CO₄³⁷⁺ as an even chain of five, lowest π state: a lower bound from the local energy, built term by term

An electron moves around these fixed nuclei, with positions (x, y, z) in bohr:
  1: charge 6 at (0, 0, −2.26)
  2: charge 8 at (0, 0, −1.26)
  3: charge 8 at (0, 0, −0.26)
  4: charge 8 at (0, 0, 0.74)
  5: charge 8 at (0, 0, 1.74)
E is the lowest level that is odd in x. In atomic units, without the constant repulsion between the nuclei, H = −∇²/2 + V, where V is the sum over the nuclei of −(charge)/(distance from the nucleus). The lowest such state is χ = x times a positive function, as it has no nodes beyond those that its symmetry forces. Since ∇²χ = 0, ∇²(χf) = χΔf, where Δf = ∇²f + 2∇χ·∇f/χ.
A variational calculation with many Gaussians gives E ≈ −30.21 (computed). The task is to prove a lower bound without a basis set.

Terms that are alike share a coefficient, and are written as sums:
  Σ is over all the nuclei
  Σ_A is over nucleus 1
  Σ_B is over nucleus 2
  Σ_C is over nucleus 3
  Σ_D is over nucleus 4
  Σ_F is over nucleus 5
  Σ_K is over the pair (1, 2), 1.0 apart
  Σ_L is over the pair (2, 3), 1.0 apart
  Σ_M is over the pair (3, 4), 1.0 apart
  Σ_N is over the pair (4, 5), 1.0 apart
Inside a sum, a is the electron's distance from the first nucleus and b from the second. So |∇a| = 1 and Δa = 4/a, and c = ∇a·∇b is the cosine of the angle between the directions to the two nuclei. Also r² = x² + y² + z².

The local energy of φ = χ exp(−S) is
  W = Hφ/φ = V + ΔS/2 − |∇S|²/2.
For any state ψ of this symmetry, integration by parts gives ⟨ψ|H − W|ψ⟩ = ∫|∇ψ − ψ∇φ/φ|²/2 ≥ 0, so E ≥ inf W (Barta's inequality). Here S must be finite inside the region. It may have cusps, but no kink across a surface, which would add a delta function to W. W is concave in the coefficients of S, so optimizing them is a convex problem with one constraint for each configuration, and only a few constraints are active. Adding a multiple of f to S changes W at the rate Δf/2 − ∇S·∇f. It can raise the best bound by at most its coefficient times the sum of these rates, weighted by the active constraints' Lagrange multipliers. Limits are for ε → 0⁺. Where W diverges, the constraint is that its leading coefficient is not negative, and the rates are those of that coefficient. The rates use the printed coefficients. Multipliers and optimized values are only computed. The multipliers add up to 1, apart from those where W diverges, and negligible ones are left out. “Proved” means that W ≥ the bound was verified for all configurations by interval arithmetic on boxes, with 1/r as a coordinate far away, and with each pole bounded through its coefficient. Proved bounds are rounded down, and the gaps and their percentages come from the bounds and E as printed.

Start with S = α Σ_A(a) + β Σ_B(a) + γ Σ_C(a) + δ Σ_D(a) + η Σ_F(a), a product of orbitals on all the nuclei. W's poles at the nuclei must not be negative, so α ≥ 3, β ≥ 4, γ ≥ 4, δ ≥ 4 and η ≥ 4. But far away all the ∇a are parallel, so |∇S|² tends to at least 361, and the best bound is only −361/2. S needs each cusp only near its own nucleus.

Each new term comes from a scan of simple ones, with additive constants sized from the variational calculation. Every candidate in turn is added, with all the coefficients roughly optimized, and one is picked by how close its bound comes to the computed E, with a penalty for a long formula. The other candidates shown are sampled afterwards, favouring those that gain, but leaving out any that beat it or nearly tie. Pairs of the candidates shown are tried too, though some may be skipped. A pair is kept only if it looks clearly better than those tried that include the term picked and have no tiny coefficient. The search also tries dropping a term that it added earlier, or changing any additive constant in it. These tries are reported only when they are adopted.

Round 1. About 400 candidates are tried for a term ζf, including these:
  f = ln(Σ(exp(−3a))), for which, with m for the sum, ∇m = Σ((−3 exp(−3a))∇a), Δm = Σ((9 − 12/a) exp(−3a)) and Δf = Δm/m − |∇m|²/m².
  f = ln(Σ_A(exp(−8a)) + 1.5 Σ_B(exp(−8a)) + Σ_C(exp(−8a)) + Σ_D(exp(−8a)) + Σ_F(exp(−8a))).
  f = 1/Σ(a), for which, with m for the sum, ∇m = Σ((1)∇a), Δm = Σ(4/a) and Δf = 2|∇m|²/m³ − Δm/m².
  f = Σ_L((a − b)²), Δf = Σ_L(20 − 8a/b − 8b/a − 4c).
  f = Σ_D(1/(0.5 + a²)), Δf = Σ_D(8a²/(0.5 + a²)³ − 10/(0.5 + a²)²).
With all the coefficients optimized again:
  f | best ζ | bound
  ln(Σ(exp(−3a))) | −1.3 | −30.9
  ln(Σ_A(exp(−8a)) + 1.5 Σ_B(exp(−8a)) + Σ_C(exp(−8a)) + Σ_D(exp(−8a)) + Σ_F(exp(−8a))) | −0.41 | −36.1
  1/Σ(a) | −330 | −53.1
  Σ_L((a − b)²) | −1.8 | −84.8
  Σ_D(1/(0.5 + a²)) | no gain (meaning under about 1% of what is left to gain)
Keep ln(Σ(exp(−3a))), so that S = α Σ_A(a) + β Σ_B(a) + γ Σ_C(a) + δ Σ_D(a) + η Σ_F(a) + ζ ln(Σ(exp(−3a))).
With ζ = −1.34, η = 0.8, δ = 0.4, γ = 0.37, β = 0.8 and α = 0.3, E ≥ −30.92 is proved, which leaves a gap of 0.71 to the computed E.

Round 2. About 380 candidates are tried for a term κf, including these:
  f = ln(Σ_A(exp(−3a)) + 0.5 Σ_B(exp(−3a)) + Σ_C(exp(−3a)) + Σ_D(exp(−3a)) + Σ_F(exp(−3a))).
  f = Σ_K(ab/(0.2 + a + b)), Δf = Σ_K(4a/(b(0.2 + a + b)) + 4b/(a(0.2 + a + b)) + 2c/(0.2 + a + b) − 2a(3 + c)/(0.2 + a + b)² − 2b(3 + c)/(0.2 + a + b)² + 4ab(1 + c)/(0.2 + a + b)³).
  f = ln(Σ_A(exp(−4a)) + Σ_B(exp(−4a)) + 5 Σ_C(exp(−4a)) + Σ_D(exp(−4a)) + Σ_F(exp(−4a))).
  f = Σ_M(a/(a + b)), Δf = Σ_M(4/(a(a + b)) − 2(3 + c)/(a + b)² − 4a/(b(a + b)²) + 4a(1 + c)/(a + b)³).
  f = ln(Σ_A(exp(−2a)) + Σ_B(exp(−2a)) + Σ_C(exp(−2a)) + Σ_D(exp(−2a)) + 10 Σ_F(exp(−2a))).
  f = Σ_B(1/(0.5 + a²)), Δf = Σ_B(8a²/(0.5 + a²)³ − 10/(0.5 + a²)²).
With all the coefficients optimized again:
  f | best κ | bound
  ln(Σ_A(exp(−3a)) + 0.5 Σ_B(exp(−3a)) + Σ_C(exp(−3a)) + Σ_D(exp(−3a)) + Σ_F(exp(−3a))) | −1.5 | −30.71
  Σ_K(ab/(0.2 + a + b)) | −1.4 | −30.87
  ln(Σ_A(exp(−4a)) + Σ_B(exp(−4a)) + 5 Σ_C(exp(−4a)) + Σ_D(exp(−4a)) + Σ_F(exp(−4a))) | −0.31 | −30.53
  Σ_M(a/(a + b)) | −0.49 | −30.83
  ln(Σ_A(exp(−2a)) + Σ_B(exp(−2a)) + Σ_C(exp(−2a)) + Σ_D(exp(−2a)) + 10 Σ_F(exp(−2a))) | 0.37 | −30.78
  Σ_B(1/(0.5 + a²)) | 0.17 | −30.84
Keep ln(Σ_A(exp(−4a)) + Σ_B(exp(−4a)) + 5 Σ_C(exp(−4a)) + Σ_D(exp(−4a)) + Σ_F(exp(−4a))), so that S = α Σ_A(a) + β Σ_B(a) + γ Σ_C(a) + δ Σ_D(a) + η Σ_F(a) + ζ ln(Σ(exp(−3a))) + κ ln(Σ_A(exp(−4a)) + Σ_B(exp(−4a)) + 5 Σ_C(exp(−4a)) + Σ_D(exp(−4a)) + Σ_F(exp(−4a))).
With κ = −0.3, ζ = −0.95, η = 0.92, δ = 0.37, γ = 0.23, β = 0.6 and α = 0.6, E ≥ −30.55 is proved, which leaves a gap of 0.34.
At the optimum, the active constraints are:
  (1) (0.46, 0, −0.34), 0.47 from nucleus 3: multiplier 0.58
  (2) (0.35, 0, 0.46), 0.45 from nucleus 4: multiplier 0.2
  (3) (0.37, 0, 0.84), 0.38 from nucleus 4: multiplier 0.2
  (4) (0, 0, 2.33), 0.59 from nucleus 5: multiplier 0.02
  (5) (ε, 0, −0.26), on nucleus 3: εW → 2γ − 5.43ζ − 7.94κ − 8 (to three digits), multiplier 0.13

Round 3. About 380 candidates are tried for a term νf, including these:
  f = ln(Σ_A(exp(−4a)) + Σ_B(exp(−4a)) + Σ_C(exp(−4a)) + 0.2 Σ_D(exp(−4a)) + Σ_F(exp(−4a))).
  f = Σ_D(1/(0.2 + a²)), Δf = Σ_D(8a²/(0.2 + a²)³ − 10/(0.2 + a²)²).
  f = Σ_D(1/(0.05 + a²)), Δf = Σ_D(8a²/(0.05 + a²)³ − 10/(0.05 + a²)²).
  f = ln(Σ_A(exp(−8a)) + 0.03 Σ_B(exp(−8a)) + Σ_C(exp(−8a)) + Σ_D(exp(−8a)) + Σ_F(exp(−8a))).
  f = Σ_L(ab/(0.5 + a + b)), Δf = Σ_L(4a/(b(0.5 + a + b)) + 4b/(a(0.5 + a + b)) + 2c/(0.5 + a + b) − 2a(3 + c)/(0.5 + a + b)² − 2b(3 + c)/(0.5 + a + b)² + 4ab(1 + c)/(0.5 + a + b)³).
  f = Σ_C(1/(0.2 + a²)), Δf = Σ_C(8a²/(0.2 + a²)³ − 10/(0.2 + a²)²).
With all the coefficients optimized again:
  f | rates at (1), (2), (3), (4), (5) | weighted sum | best ν | bound
  ln(Σ_A(exp(−4a)) + Σ_B(exp(−4a)) + Σ_C(exp(−4a)) + 0.2 Σ_D(exp(−4a)) + Σ_F(exp(−4a))) | 2.0, −0.066, 0.90, 14, −7.8 | 0.59 | 0.20 | −30.46
  Σ_D(1/(0.2 + a²)) | 1.6, −3.0, 1.4, 2.7, 0 | 0.66 | 0.022 | −30.52
  Σ_D(1/(0.05 + a²)) | 2.1, 11, 38, 3.1, 0 | 11 | 0.0018 | −30.52
  ln(Σ_A(exp(−8a)) + 0.03 Σ_B(exp(−8a)) + Σ_C(exp(−8a)) + Σ_D(exp(−8a)) + Σ_F(exp(−8a))) | 2.5, −8.9, −4.9, 27, −16 | −2.9 | −0.0075 | −30.52
  Σ_L(ab/(0.5 + a + b)) | −0.25, 0.55, −0.58, −3.1, 1.3 | −0.044 | −0.19 | −30.52
  Σ_C(1/(0.2 + a²)) | 7.8, 0.22, 2.0, 0.71, 0 | 5.0 | 0.027 | −30.47
Keep ln(Σ_A(exp(−4a)) + Σ_B(exp(−4a)) + Σ_C(exp(−4a)) + 0.2 Σ_D(exp(−4a)) + Σ_F(exp(−4a))), so that S = α Σ_A(a) + β Σ_B(a) + γ Σ_C(a) + δ Σ_D(a) + η Σ_F(a) + ζ ln(Σ(exp(−3a))) + κ ln(Σ_A(exp(−4a)) + Σ_B(exp(−4a)) + 5 Σ_C(exp(−4a)) + Σ_D(exp(−4a)) + Σ_F(exp(−4a))) + ν ln(Σ_A(exp(−4a)) + Σ_B(exp(−4a)) + Σ_C(exp(−4a)) + 0.2 Σ_D(exp(−4a)) + Σ_F(exp(−4a))).
With ν = 0.2, κ = −0.49, ζ = −0.96, η = 0.97, δ = 0.34, γ = 0.23, β = 0.64 and α = 0.57, E ≥ −30.47 is proved, which leaves a gap of 0.26.

Round 4. About 370 candidates are tried for a term τf, including these:
  f = ln(Σ(1/(0.5 + a²))), for which, with m for the sum, ∇m = Σ((−2a/(0.5 + a²)²)∇a), Δm = Σ(8a²/(0.5 + a²)³ − 10/(0.5 + a²)²) and Δf = Δm/m − |∇m|²/m².
  f = ln(Σ_A(exp(−3a)) + Σ_B(exp(−3a)) + Σ_C(exp(−3a)) + Σ_D(exp(−3a)) + 10 Σ_F(exp(−3a))).
  f = ln(Σ_A(exp(−3a)) + Σ_B(exp(−3a)) + Σ_C(exp(−3a)) + Σ_D(exp(−3a)) + 5 Σ_F(exp(−3a))).
  f = ln(Σ_A(exp(−5a)) + Σ_B(exp(−5a)) + Σ_C(exp(−5a)) + 0.03 Σ_D(exp(−5a)) + Σ_F(exp(−5a))).
  f = ln(Σ(1/(0.1 + a²))), for which, with m for the sum, ∇m = Σ((−2a/(0.1 + a²)²)∇a), Δm = Σ(8a²/(0.1 + a²)³ − 10/(0.1 + a²)²) and Δf = Δm/m − |∇m|²/m².
With all the coefficients optimized again:
  f | best τ | bound
  ln(Σ(1/(0.5 + a²))) | no gain
  ln(Σ_A(exp(−3a)) + Σ_B(exp(−3a)) + Σ_C(exp(−3a)) + Σ_D(exp(−3a)) + 10 Σ_F(exp(−3a))) | −0.086 | −30.439
  ln(Σ_A(exp(−3a)) + Σ_B(exp(−3a)) + Σ_C(exp(−3a)) + Σ_D(exp(−3a)) + 5 Σ_F(exp(−3a))) | −0.13 | −30.436
  ln(Σ_A(exp(−5a)) + Σ_B(exp(−5a)) + Σ_C(exp(−5a)) + 0.03 Σ_D(exp(−5a)) + Σ_F(exp(−5a))) | −0.032 | −30.421
  ln(Σ(1/(0.1 + a²))) | 0.094 | −30.397
Keep ln(Σ(1/(0.1 + a²))), so that S = α Σ_A(a) + β Σ_B(a) + γ Σ_C(a) + δ Σ_D(a) + η Σ_F(a) + ζ ln(Σ(exp(−3a))) + κ ln(Σ_A(exp(−4a)) + Σ_B(exp(−4a)) + 5 Σ_C(exp(−4a)) + Σ_D(exp(−4a)) + Σ_F(exp(−4a))) + ν ln(Σ_A(exp(−4a)) + Σ_B(exp(−4a)) + Σ_C(exp(−4a)) + 0.2 Σ_D(exp(−4a)) + Σ_F(exp(−4a))) + τ ln(Σ(1/(0.1 + a²))).
With τ = 0.09, ν = 0.16, κ = −0.45, ζ = −1.04, η = 0.9, δ = 0.38, γ = 0.24, β = 0.5 and α = 0.66, E ≥ −30.404 is proved, which leaves a gap of 0.19.
At the optimum, the active constraints are:
  (1) (0.6, 0, −0.23), 0.60 from nucleus 3: multiplier 0.471
  (2) (0.25, 0, −0.32), 0.26 from nucleus 3: multiplier 0.17
  (3) (0.47, 0, 0.98), 0.53 from nucleus 4: multiplier 0.17
  (4) (0.16, 0, 0.39), 0.38 from nucleus 4: multiplier 0.16
  (5) (0, 0, −1.43), 0.17 from nucleus 2: multiplier 0.02
  (6) (0, 0, 2.49), 0.75 from nucleus 5: multiplier 0.009

Round 5. About 360 candidates are tried for a term ξf, including these:
  f = Σ_N(1/(a + b)), Δf = Σ_N(−4/(a(a + b)²) − 4/(b(a + b)²) + 4(1 + c)/(a + b)³).
  f = Σ_B(ln(0.2 + a)), Δf = Σ_B(4/(a(0.2 + a)) − 1/(0.2 + a)²).
  f = Σ_K(1/(a + b)), Δf = Σ_K(−4/(a(a + b)²) − 4/(b(a + b)²) + 4(1 + c)/(a + b)³).
  f = z²/(0.2 + r²)², Δf = 2/(0.2 + r²)² − 36z²/(0.2 + r²)³ + 24r²z²/(0.2 + r²)⁴.
  f = Σ_K(ab/(0.5 + a + b)), Δf = Σ_K(4a/(b(0.5 + a + b)) + 4b/(a(0.5 + a + b)) + 2c/(0.5 + a + b) − 2a(3 + c)/(0.5 + a + b)² − 2b(3 + c)/(0.5 + a + b)² + 4ab(1 + c)/(0.5 + a + b)³).
  f = ln(30 Σ_A(exp(−3a)) + Σ_B(exp(−3a)) + Σ_C(exp(−3a)) + Σ_D(exp(−3a)) + Σ_F(exp(−3a))).
With all the coefficients optimized again:
  f | rates at (1), (2), (3), (4), (5), (6) | weighted sum | best ξ | bound
  Σ_N(1/(a + b)) | 0.25, 0.18, 0.38, −0.80, 0.29, 1.8 | 0.11 | no gain
  Σ_B(ln(0.2 + a)) | −0.77, 1.2, −0.85, 0.71, 16, −1.6 | 0.12 | 0.061 | −30.394
  Σ_K(1/(a + b)) | 0.21, −0.23, 0.15, −0.099, −14, 0.18 | −0.21 | −0.056 | −30.392
  z²/(0.2 + r²)² | 3.0, −12, 1.4, −24, 1.1, 0.65 | −4.2 | −0.011 | −30.372
  Σ_K(ab/(0.5 + a + b)) | −0.343, 0.927, −0.982, 0.750, 3.20, −3.18 | −0.016 | −1.2 | −30.388
  ln(30 Σ_A(exp(−3a)) + Σ_B(exp(−3a)) + Σ_C(exp(−3a)) + Σ_D(exp(−3a)) + Σ_F(exp(−3a))) | 5.1, −6.6, 2.8, −7.0, −18, 13 | 0.39 | 0.14 | −30.362
Keep ln(30 Σ_A(exp(−3a)) + Σ_B(exp(−3a)) + Σ_C(exp(−3a)) + Σ_D(exp(−3a)) + Σ_F(exp(−3a))), so that S = α Σ_A(a) + β Σ_B(a) + γ Σ_C(a) + δ Σ_D(a) + η Σ_F(a) + ζ ln(Σ(exp(−3a))) + κ ln(Σ_A(exp(−4a)) + Σ_B(exp(−4a)) + 5 Σ_C(exp(−4a)) + Σ_D(exp(−4a)) + Σ_F(exp(−4a))) + ν ln(Σ_A(exp(−4a)) + Σ_B(exp(−4a)) + Σ_C(exp(−4a)) + 0.2 Σ_D(exp(−4a)) + Σ_F(exp(−4a))) + τ ln(Σ(1/(0.1 + a²))) + ξ ln(30 Σ_A(exp(−3a)) + Σ_B(exp(−3a)) + Σ_C(exp(−3a)) + Σ_D(exp(−3a)) + Σ_F(exp(−3a))).
With ξ = 0.14, τ = 0.13, ν = 0.16, κ = −0.43, ζ = −1.25, η = 0.88, δ = 0.38, γ = 0.23, β = 0.27 and α = 0.89, E ≥ −30.369 is proved, which leaves a gap of 0.16.
At the optimum, the active constraints with the largest multipliers are:
  (1) (0.6, 0, −0.49), 0.64 from nucleus 3: multiplier 0.352
  (2) (0.38, 0, 0.11), 0.53 from nucleus 3: multiplier 0.18
  (3) (0.41, 0, 0.98), 0.48 from nucleus 4: multiplier 0.16
  (4) (0.24, 0, −0.33), 0.25 from nucleus 3: multiplier 0.15

Round 6. About 350 candidates are tried for a term θf, including these:
  f = Σ_L(b/(2 + a)), Δf = Σ_L(4/(b(2 + a)) − 4b/(a(2 + a)²) − 2c/(2 + a)² + 2b/(2 + a)³).
  f = Σ_L(b/(0.2 + a)), Δf = Σ_L(4/(b(0.2 + a)) − 4b/(a(0.2 + a)²) − 2c/(0.2 + a)² + 2b/(0.2 + a)³).
  f = ln(Σ_A(exp(−3a)) + Σ_B(exp(−3a)) + Σ_C(exp(−3a)) + 0.03 Σ_D(exp(−3a)) + Σ_F(exp(−3a))).
  f = Σ_N((a − b)²), Δf = Σ_N(20 − 8a/b − 8b/a − 4c).
With all the coefficients optimized again:
  f | best θ | bound
  Σ_L(b/(2 + a)) | no gain
  Σ_L(b/(0.2 + a)) | no gain
  ln(Σ_A(exp(−3a)) + Σ_B(exp(−3a)) + Σ_C(exp(−3a)) + 0.03 Σ_D(exp(−3a)) + Σ_F(exp(−3a))) | −0.056 | −30.334
  Σ_N((a − b)²) | −0.12 | −30.341
Keep ln(Σ_A(exp(−3a)) + Σ_B(exp(−3a)) + Σ_C(exp(−3a)) + 0.03 Σ_D(exp(−3a)) + Σ_F(exp(−3a))), so that S = α Σ_A(a) + β Σ_B(a) + γ Σ_C(a) + δ Σ_D(a) + η Σ_F(a) + ζ ln(Σ(exp(−3a))) + κ ln(Σ_A(exp(−4a)) + Σ_B(exp(−4a)) + 5 Σ_C(exp(−4a)) + Σ_D(exp(−4a)) + Σ_F(exp(−4a))) + ν ln(Σ_A(exp(−4a)) + Σ_B(exp(−4a)) + Σ_C(exp(−4a)) + 0.2 Σ_D(exp(−4a)) + Σ_F(exp(−4a))) + τ ln(Σ(1/(0.1 + a²))) + ξ ln(30 Σ_A(exp(−3a)) + Σ_B(exp(−3a)) + Σ_C(exp(−3a)) + Σ_D(exp(−3a)) + Σ_F(exp(−3a))) + θ ln(Σ_A(exp(−3a)) + Σ_B(exp(−3a)) + Σ_C(exp(−3a)) + 0.03 Σ_D(exp(−3a)) + Σ_F(exp(−3a))).
With θ = −0.06, ξ = 0.14, τ = 0.09, ν = 0.24, κ = −0.48, ζ = −1.198, η = 0.9, δ = 0.392, γ = 0.19, β = 0.347 and α = 0.839, E ≥ −30.34 is proved, which leaves a gap of 0.13.

In all, S = 0.839 Σ_A(a) + 0.347 Σ_B(a) + 0.19 Σ_C(a) + 0.392 Σ_D(a) + 0.9 Σ_F(a) − 1.198 ln(Σ(exp(−3a))) − 0.48 ln(Σ_A(exp(−4a)) + Σ_B(exp(−4a)) + 5 Σ_C(exp(−4a)) + Σ_D(exp(−4a)) + Σ_F(exp(−4a))) + 0.24 ln(Σ_A(exp(−4a)) + Σ_B(exp(−4a)) + Σ_C(exp(−4a)) + 0.2 Σ_D(exp(−4a)) + Σ_F(exp(−4a))) + 0.09 ln(Σ(1/(0.1 + a²))) + 0.14 ln(30 Σ_A(exp(−3a)) + Σ_B(exp(−3a)) + Σ_C(exp(−3a)) + Σ_D(exp(−3a)) + Σ_F(exp(−3a))) − 0.06 ln(Σ_A(exp(−3a)) + Σ_B(exp(−3a)) + Σ_C(exp(−3a)) + 0.03 Σ_D(exp(−3a)) + Σ_F(exp(−3a)))
gives E ≥ −30.34. The gap is 0.43% of the binding energy, −E.